Closed-walk bounds for the Γ-matrix Kitaev model on the doubled diamond lattice, K = (1, 1)

Spins 3/2, each with five anticommuting Hermitian matrices Γ that square to 1, sit on the infinite doubled diamond lattice (two copies, or layers, joined site by site). Its 3D cell has four sites (A1 to A4), and A4(1,0,0) is A4 shifted by (1,0,0) cells. Each cell's ten bonds form two symmetry classes:
class 1, K₁ = 1: A1–A4, A1–A4(1,0,0), A1–A4(0,1,0), A1–A4(0,0,−1), A2–A3, A2–A3(1,0,0), A2–A3(0,1,0), A2–A3(0,0,−1) (in a layer, making separate nets)
class 2, K₂ = 1: A1–A2, A3–A4 (rungs, making dimers)
A site uses a different Γ for each of its bonds in H = Σ K ΓᵢΓⱼ. Bound the ground-state energy per site, e, without assuming a flux sector.

Bounds are rounded outwards (lower ones down, upper ones up). Gaps come from the printed bounds.

Kitaev's mapping turns H into free Majorana fermions with conserved bond signs uᵢⱼ = −uⱼᵢ = ±1. For the best signs, e = −⟨|ε|⟩/2, averaged over the eigenvalues ε of Mᵢⱼ = iKuᵢⱼ. Row sums show |ε| ≤ 5. The moments μₙ = ⟨εⁿ⟩ count closed walks, and odd loops cancel against their reverses. Let w₁, w₂, w₃ be the mean product of iu around these loops, from −1 (π flux) to 1:
w₁: A1–A2–A3–A4, four squares a cell
w₂: A1–A4–A3–A2–A3(1,0,0)–A4(1,0,0), twelve hexagons a cell
w₃: A1–A4(1,0,0)–A1(1,0,0)–A4(1,1,0)–A1(0,1,0)–A4(0,1,0), eight hexagons a cell
With ΣK² = 5 at A1,
  μ₂ = 5
  μ₄ = 45 + 8w₁
  μ₆ = 485 + 192w₁ + 36w₂ + 24w₃
  μ₈ = 5733 + 3584w₁ + 1200w₂ + 768w₃ + 672v
where −1 ≤ v ≤ 1 averages the 168 further loops a cell that 8 steps can trace.

Cauchy–Schwarz gives e ≥ −√μ₂/2 ≥ −1.1181. An even polynomial that touches t = |ε| from above at 2 and 3 uses more:
  1116 + 583t² − 32t⁴ + t⁶ − 1500t = (t − 2)²(t − 3)²(31 + 10t + t²) ≥ 0.
Averaging gives 1500⟨|ε|⟩ ≤ 3076 − 64w₁ + 36w₂ + 24w₃, which is at most 3200, at w₁ = −1, w₂ = 1 and w₃ = 1. So e ≥ −16/15 > −1.0667.

For a trial sector, take u = 1 along each bond as listed, but −1 on A1–A4(0,0,−1) and A2–A3(0,0,−1), repeated in every cell. Then w₁ = −1, w₂ = 1 and w₃ = 1, and this sector has μ₄ = 37 and μ₆ = 353. Hölder's inequality gives e ≤ −√(μ₂³/μ₄)/2 ≤ −0.9190, and polynomials under |ε| of degree 8 and 32 give −1.0199 and −1.0556. An uncertified band sum is −1.0557.

Any even polynomial above |ε| on [0, 5] bounds e from below once every loop is given its worst flux. A linear program picks one of each degree, and Sturm's theorem checks it. The last two columns describe the uncertified optimum, and like the gap they use the loop relations.
degree | loop types | e ≥ | with loop relations | relative gap to −1.0556 | touches at t | w₁, w₂, w₃
2 | 0 | −1.1181 | −1.1181 | 5.9% | 2.2 | –
4 | 1 | −1.0911 | −1.0911 | 3.4% | 2.1, 5.0 | −1
6 | 3 | −1.0641 | −1.0641 | 0.81% | 1.7, 3.3 | −1, 1, 1
8 | 9 | −1.0641 | −1.0615 | 0.56% | 1.7, 3.2, 5.0 | −1, 1, 1
10 | 36 | −1.0641 | −1.0575 | 0.18% | 1.5, 2.6, 3.7 | −1, 1, 1
The 587 loop relations at degree 10 are among the linear inequalities that follow when two loops' signs fix that of a third.

The best lower bound is the table's entry for degree 10 with loop relations, from a separate polynomial that isn't printed. So −1.0575 ≤ e ≤ −1.0556. At degree 10 with the loop relations, w₁ ≥ −0.94 would force e ≥ −1.0554, so over 97% of those squares have π flux; and w₂ ≤ 0.92 would force e ≥ −1.0553, so over 96% of those hexagons have zero flux; and w₃ ≤ 0.64 would force e ≥ −1.0555, so over 82% of those hexagons have zero flux.